TM gap above band 4 of a hexagonal photonic crystal of round rods, with plane group p3

Light in the plane of an infinite crystal obeys −∇²E = (2πν)² εE, for the field perpendicular to the plane, where ν is 1 over the vacuum wavelength. The cell is spanned by two unit vectors 120° apart. With centres in fractional coordinates, ε = 6 in a disc of radius 0.11 centred at (1/3, 2/3); ε = 6 in discs of radius 0.08 centred at (0.45, 1/3), (2/3, 7/60) and (53/60, 0.55); and ε = 1 elsewhere. Bound max ν₄(k) and min ν₅(k) over the Brillouin zone.

Bounds, including that on |k|, are rounded outwards (lower ones down, upper ones up). So are the percentages that bound gap/midgap, which come from the printed bounds on ν.

Wave vectors are listed in the reciprocal basis, so exp(2πi G·r) is periodic for integers G = (h, j), and |G|² = (4/3)[h² + hj + j²]. The discs fill f = π×0.11²/(√3/2) ≈ 0.04389 and 3×π×0.08²/(√3/2) ≈ 0.06965 of the cell. So ε has mean 1.568 and Fourier coefficients 5 × Σ f F S, where F = 2J₁(x)/x at x = 2π|G| × radius, and S is the mean of exp(−2πi G·r) over the centres. These are the first few, with each entry calculated from unrounded values:

G | G² | x | F | S | coefficient
(1, 0) | 4/3 | 0.80, 0.58 | 0.922, 0.958 | −0.5 − 0.866i, −0.236 + 0.409i | −0.180 − 0.039i
(1, 1) | 4 | 1.38, 1.01 | 0.779, 0.879 | 1, −0.166 + 0.517i | 0.120 + 0.158i
(2, 0) | 16/3 | 1.60, 1.16 | 0.714, 0.841 | −0.5 + 0.866i, 0.138 + 0.239i | −0.038 + 0.206i
(1, 2) | 28/3 | 2.11, 1.54 | 0.537, 0.733 | −0.5 + 0.866i, 0.849 + 0.008i | 0.158 + 0.104i
(2, 1) | 28/3 | 2.11, 1.54 | 0.537, 0.733 | −0.5 − 0.866i, −0.418 − 0.739i | −0.166 − 0.291i
(3, 0) | 12 | 2.39, 1.74 | 0.436, 0.666 | 1, −0.059 | 0.082
(2, 2) | 16 | 2.76, 2.01 | 0.305, 0.573 | 1, −0.386 + 0.519i | −0.010 + 0.104i

Write [g] for a function's matrix in the kept plane waves. Ritz's method, with [ε], gives upper bounds. By Cauchy–Schwarz, multiplication by a positive g is at least the operator that is [1/g]⁻¹ on those waves and 0 on the rest. Apply that to g = c − ε, with a constant c > 6. The omitted waves then decouple and see ε = c. So replacing [ε] by c − [1/g]⁻¹ gives lower bounds, so long as each omitted wave has |k + G|² ≥ cν².

Symmetry and time reversal leave 1/6 of the zone, a triangle with corners Γ = (0, 0), K′ = (2/3, −1/3) and K = (1/3, 1/3). There |k| ≤ 0.667, so c = (least omitted |G| − 0.667)²/1.08², rounded down, serves up to ν = 1.08. Where a coarse search puts the edges:

waves | next G² | c | ν₄ at K′ | ν₅ at (1/4, 0) | time
13 | 16/3 | 2.31 | ≤ 0.917, no lower bound | ≤ 1.026, no lower bound | 3 ms
43 | 52/3 | 10.4 | [0.800, 0.860] | [0.954, 0.993] | 9 ms
121 | 48 | 33.6 | [0.8417, 0.8471] | [0.9808, 0.9844] | 46 ms
349 | 388/3 | 98.2 | [0.8454, 0.8465] | [0.98313, 0.98385] | 0.7 s

With 349 waves, the symmetry points and corners have:

k | vacuum ν² | ν₄ | ν₅
Γ | 0, 4/3 (×6) | [0.796, 0.798] | [1.010, 1.011]
M = (1/2, 0) | 1/3 (×2), 1 (×2), 7/3 (×4) | [0.783, 0.785] | [1.001, 1.003]
K′ | 4/9 (×3), 16/9 (×3) | [0.845, 0.847] | [1.016, 1.018]

The quadratic form is convex in k. So on a triangle, the top Ritz value in the centre's four lowest states is greatest at a corner, and bounds ν₄ from above. Five triangles give ν₄ ≤ 0.8913:

corners | its ν there
Γ, (1/3, −1/6), (1/6, 1/6) | 0.8391, 0.8342, 0.8383
(1/6, 1/6), (1/3, −1/6), K | 0.8298, 0.8875, 0.8913
(1/3, −1/6), (1/2, 0), (1/3, 1/12) | 0.8559, 0.7895, 0.8129
(1/3, −1/6), K′, (1/2, 0) | 0.8343, 0.8739, 0.8085
(1/3, 1/12), (1/2, 0), K | 0.8088, 0.7977, 0.8845

For ν₅, take the lower-bound form, replace it by its tangent in k at the centre, and add a large penalty, of rank four, on its own four lowest states there. The least eigenvalue is then at most ν₅², and concave in k, so it's least at a corner. Five triangles give ν₅ ≥ 0.9263, as the worst cell keeps the better bound that the same test gave on a larger cell, from which it was cut:

corners | its ν there | bound kept from a larger cell
Γ, (1/3, −1/6), (1/6, 1/6) | 0.9774, 0.9457, 0.9493 | –
(1/6, 1/6), (1/3, −1/6), K | 0.9730, 0.9061, 0.9721 | 0.9263 on Γ, (1/3, −1/6), K
(1/3, −1/6), (1/2, 0), (1/3, 1/12) | 0.9506, 0.9937, 0.9852 | –
(1/3, −1/6), K′, (1/2, 0) | 0.9644, 0.9960, 0.9731 | –
(1/3, 1/12), (1/2, 0), K | 0.9903, 0.9841, 0.9916 | –

Now bisect the worst cell repeatedly, each half keeping its parent's bound if that is better.

triangles | max ν₄ ≤ | min ν₅ ≥ | gap/midgap ≥ | time
1 + 1 | 0.9330 | 0.8922 | not proved | 0.4 s
5 + 5 | 0.8913 | 0.9263 | 3.8% | 2.3 s
20 + 20 | 0.8503 | 0.9729 | 13.4% | 9.7 s
80 + 80 | 0.8465 | 0.9806 | 14.6% | 38 s
80 + 240 | 0.8465 | 0.9816 | 14.7% | 86 s

So 0.8465 < ν < 0.9816 has no TM mode. Conversely ν₄ ≥ 0.8454 at K′ and ν₅ ≤ 0.9824 at (1/8, 1/8), which encloses both edges and limits the ratio to 15.0%. Before rounding, the cutoff's uncertainty in those two levels makes up nearly all of the enclosures' combined width. Those two Ritz states hold 79% and 32% of their electric energy where ε = 6.

TE modes fill this gap: band 2 runs from below 0.547 at M = (1/2, 0) to above 0.988 at Γ.

With 151 waves and other sizes:

radius | max ν₄ | min ν₅
0.095, 0.065 | [0.912, 0.921] | [1.019, 1.026]
0.105, 0.075 | [0.862, 0.870] | [0.990, 0.997]
0.115, 0.085 | [0.819, 0.826] | [0.963, 0.970]
0.125, 0.095 | [0.782, 0.789] | [0.936, 0.943]

Raising ε anywhere lowers every frequency, so 0.921 < ν < 0.936 stays free of TM modes even if each radius errs independently by up to 0.015.